Ising model on the sodalite net, with J₁, J₂ and J₄

The infinite sodalite net has sites (2,1,0), (1,2,0), (2,0,1), (0,2,1), (1,0,2), (0,1,2), repeated with periods (2,2,2), (2,−2,2) and (−2,2,2), with metric R² = x² + y² + z². Each site has a spin σ = ±1, and H = Σ J σᵢσⱼ, counting each pair once, with couplings labelled by symmetry class.

class | R² | example | pairs per site
1 | 2 | (2,1,0) to (1,2,0) | 2
2 | 4 | (2,−1,0) to (2,1,0) | 1
4 | 8 | (2,1,0) to (0,1,2) | 2

Bound the ground-state energy per site, E₀, for (J₁, J₂, J₄) = (3, 2, −1), (−5, 1, 2), (5, 2, −5), (−8, 6, 1) and (4, 2, −1).

With spatial averages C = ⟨σᵢσⱼ⟩, the energy per site is E = 2J₁C₁ + J₂C₂ + 2J₄C₄. An inequality that holds in every state of a small cluster can be averaged over all the cluster's symmetry images. That makes it a linear constraint on these moments in any configuration, periodic or not. Below, a, b, c, … are the values on a cluster's sites, in order, and brackets give the classes of their pairs. Each step adds a constraint that the last optimum violates, and minimizes E again. The steps were picked from a wider search, with the final certificate known.

For (3, 2, −1), E = 6C₁ + 2C₂ − 2C₄. Term by term, E ≥ −10 at the moments (C₁, C₂, C₄) = (−1, −1, 1).
On the right triangle a (2,−1,0), b (2,1,0), c (2,0,1) [ac, bc in class 1; ab in 2], ⟨(a+b+c)²⟩ = 3 + 4C₁ + 2C₂ ≥ 1, as the sum is odd, so L₁ = 1 + 2C₁ + C₂ ≥ 0. It was −2 at the last optimum; now linear programming gives E ≥ −6 at (−1, 1, 1).
On the 4-site cluster a (2,0,1), b (0,2,1), c (1,2,0), d (2,1,0) [bc, cd, da in 1; ab in 4], one of a = b, b ≠ c, c ≠ d, d ≠ a must fail. Their failure rates obey (1 − C₄)/2 + 3(1 + C₁)/2 ≥ 1, or L₂ = 2 + 3C₁ − C₄ ≥ 0. It was −2; now E ≥ −14/3 at (−1/3, −1/3, 1).
On a (2,0,−1), b (2,−1,0), c (2,1,0), d (1,2,0), e (2,0,1), f (1,0,2), add these lines, whose means follow the arrows:
  2(cd + ef) + ab + ac + be + ce → 8C₁
  ae + bc → 2C₂
  −4df → −4C₄
  ad + bf − (cf + de) → 0, in a further class 3, with R² = 6
Over 2⁶ states the least sum is −6, so L₃ = 3 + 4C₁ + C₂ − 2C₄ ≥ 0. It was −2/3; now E ≥ −4 at (−1/2, 0, 1/2).
The certificate is E + 4 = L₁ + L₃, in which no term is negative. From above, a search of periodic cells suggests σ = −1 only where x − y − z ≡ 1 mod 4 (12-site cell). Per cell 12 of 24, 12 of 12 and 0 of 24 pairs are antiparallel, and the moments are (0, −1, 1), so E₀ = −4.
Relative to the ordering energy (a uniformly random configuration’s energy minus this one’s), 4, the gap went 150%, 50%, 17%, 0, and dropping one constraint reopens it to 50% (L₁) or 17% (L₃). The simpler choice of σ = −1 only where x ≡ 1 mod 2 (6-site cell) has moments (−1/3, 1, 1), so the certificate's nonzero terms are L₁ = 4/3 and L₃ = 2/3, and it lies 4/3 + 2/3 = 2 above the lower bound.

For (−5, 1, 2), E = −10C₁ + C₂ + 4C₄. With L₁ to L₃, E ≥ −15 at (1, −1, −1).
On the sites of L₁, (a+b−c)² ≥ 1 gives L₄ = 1 − 2C₁ + C₂ ≥ 0. It was −2; now E ≥ −13 at (1, 1, −1).
On a (2,0,1), b (2,1,0), c (1,2,0), d (0,2,1) [ab, bc, cd in 1; da in 4], one of a = b, b = c, c = d, d ≠ a must fail. Their failure rates obey 3(1 − C₁)/2 + (1 + C₄)/2 ≥ 1, or L₅ = 2 − 3C₁ + C₄ ≥ 0. It was −2; now E ≥ −23/3 at (1/3, −1/3, −1).
On the sites of L₃, add:
  −(ab + ac + be + ce) − 2(cd + ef) → −8C₁
  ae + bc → 2C₂
  4df → 4C₄
  ad + bf − (cf + de) → 0, in class 3
Over 2⁶ states the least sum is −6, so L₆ = 3 − 4C₁ + C₂ + 2C₄ ≥ 0. It was −2/3; now E ≥ −7 at (1/2, 0, −1/2).
The certificate is E + 7 = 2L₅ + L₆. Take σ = −1 only at (1,2,0), (3,2,0), (2,3,0), (0,2,1), (0,1,2), (0,2,3), with periods (4,0,0), (0,4,0), (0,0,4) (12-site cell). Per cell 8 of 24, 4 of 12 and 24 of 24 pairs are antiparallel, and the moments are (1/3, 1/3, −1), so E₀ = −7.
Relative to the ordering energy, 7, the gap went 114%, 86%, 9.5%, 0, and dropping one constraint reopens it to 29% (L₅) or 9.5% (L₆). The simpler choice of σ = +1 everywhere has moments (1, 1, 1), so the certificate's nonzero term is L₆ = 2, and it lies 2 above the lower bound.

For (5, 2, −5), E = 10C₁ + 2C₂ − 10C₄. With L₁ to L₆, E ≥ −38/3 at (−1/3, 1/3, 1).
The certificate is E + 38/3 = (2/3)L₂ + 2L₃ + (16/3)(1 − C₄). Take σ = −1 only at (1,2,0), (2,0,1), (0,2,1), (1,0,2), (2,0,3), (0,2,3), with periods (4,0,0), (0,4,0), (0,0,4) (12-site cell). Per cell 16 of 24, 4 of 12 and 0 of 24 pairs are antiparallel, which matches the optimum, so E₀ = −38/3.
Relative to the ordering energy, 38/3, dropping one constraint reopens the gap to 2.6% (L₂) or 11% (L₃). As C₁ = −1/3 + (1/3)L₂ − (1/3)(1 − C₄), any configuration within ε of E₀ has −1/3 − (1/16)ε ≤ C₁ ≤ −1/3 + (1/2)ε.

For (−8, 6, 1), E = −16C₁ + 6C₂ + 2C₄. With L₁ to L₆, E ≥ −9 at (1/2, 0, −1/2).
On a (1,0,−2), b (2,0,−1), c (1,−2,0), d (2,−1,0), e (2,1,0), f (1,2,0), g (2,0,1), k (0,2,1), l (1,0,2), add:
  −fk − 2cd − 3(ab + bd + be + gl) − 4eg − 5dg → −24C₁
  3(bg + de) → 6C₂
  4gk + 2cl + ac + fl → 8C₄
  2ae + ad + el − (ek + fg) − 2kl → 0, in class 3
  2ak − 2dk → 0, in a further class 7, with R² = 14
  cf − al → 0, in a further class 8, with R² = 16
Over 2⁹ states the least sum is −14, so L₇ = 7 − 12C₁ + 3C₂ + 4C₄ ≥ 0. It was −1; now E ≥ −26/3 at (2/3, 1/3, 0).
The certificate is E + 26/3 = 5L₄ + (2/3)L₅ + (1/3)L₇. Take σ = −1 only where x − z ≡ 1, 2, 3 mod 8 (12-site cell). Per cell 4 of 24, 4 of 12 and 12 of 24 pairs are antiparallel, which matches the optimum, so E₀ = −26/3.
Relative to the ordering energy, 26/3, the gap went 3.8%, 0, and dropping one constraint reopens it to 69% (L₄), 3.8% (L₅) or 3.8% (L₇). For general couplings the multipliers are −J₁ − 3J₄ on L₄, (−4J₁ − 4J₂ − 6J₄)/3 on L₅ and (J₁ + J₂ + 3J₄)/3 on L₇. Varying J₂ alone, the proof holds for 5 ≤ J₂ ≤ 13/2. Below 5 the structure is beaten by σ = +1 everywhere, with moments (1, 1, 1). Above 13/2 it is beaten by σ = −1 only at (2,1,0), (2,0,1), (1,0,2), with periods (2,2,2), (2,−2,2), (−2,2,2) (6-site cell), with moments (0, −1, −1).

For (4, 2, −1), E = 8C₁ + 2C₂ − 2C₄. With L₁ to L₇, E ≥ −5 at (−1/2, 0, 1/2).
On the sites of L₇, add:
  5dg + 4eg + 3(ab + bd + be + gl) + 2cd + fk → 24C₁
  3(bg + de) → 6C₂
  −(ac + fl) − 2cl − 4gk → −8C₄
  2ae + ad + el − (ek + fg) − 2kl → 0, in class 3
  2ak − 2dk → 0, in class 7
  cf − al → 0, in class 8
Over 2⁹ states the least sum is −14, so L₈ = 7 + 12C₁ + 3C₂ − 4C₄ ≥ 0. It was −1; now E ≥ −14/3 at (−2/3, 1/3, 0).
The certificate is E + 14/3 = L₁ + (2/3)L₂ + (1/3)L₈. Take σ = −1 only where x − z ≡ 1, 3, 6 mod 8 (12-site cell). Per cell 20 of 24, 4 of 12 and 12 of 24 pairs are antiparallel, which matches the optimum, so E₀ = −14/3.
Relative to the ordering energy, 14/3, the gap went 7.1%, 0, and dropping one constraint reopens it to 14% (L₁), 7.1% (L₂) or 7.1% (L₈). For general couplings the multipliers are J₁ + 3J₄ on L₁, (4J₁ − 4J₂ + 6J₄)/3 on L₂ and (J₂ − J₁ − 3J₄)/3 on L₈. Varying J₄ alone, the proof holds for −4/3 ≤ J₄ ≤ −2/3. Below −4/3 the structure is beaten by σ = −1 only where x − y − z ≡ 1 mod 4 (12-site cell), with moments (0, −1, 1). Above −2/3 it is beaten by σ = −1 only at (1,2,0), (3,2,0), (2,0,1), (0,1,2), (0,3,2), (2,0,3), with periods (4,0,0), (0,4,0), (0,0,4) (12-site cell), with moments (−1, 1, −1).

The searches whose results were kept took 0.4 s.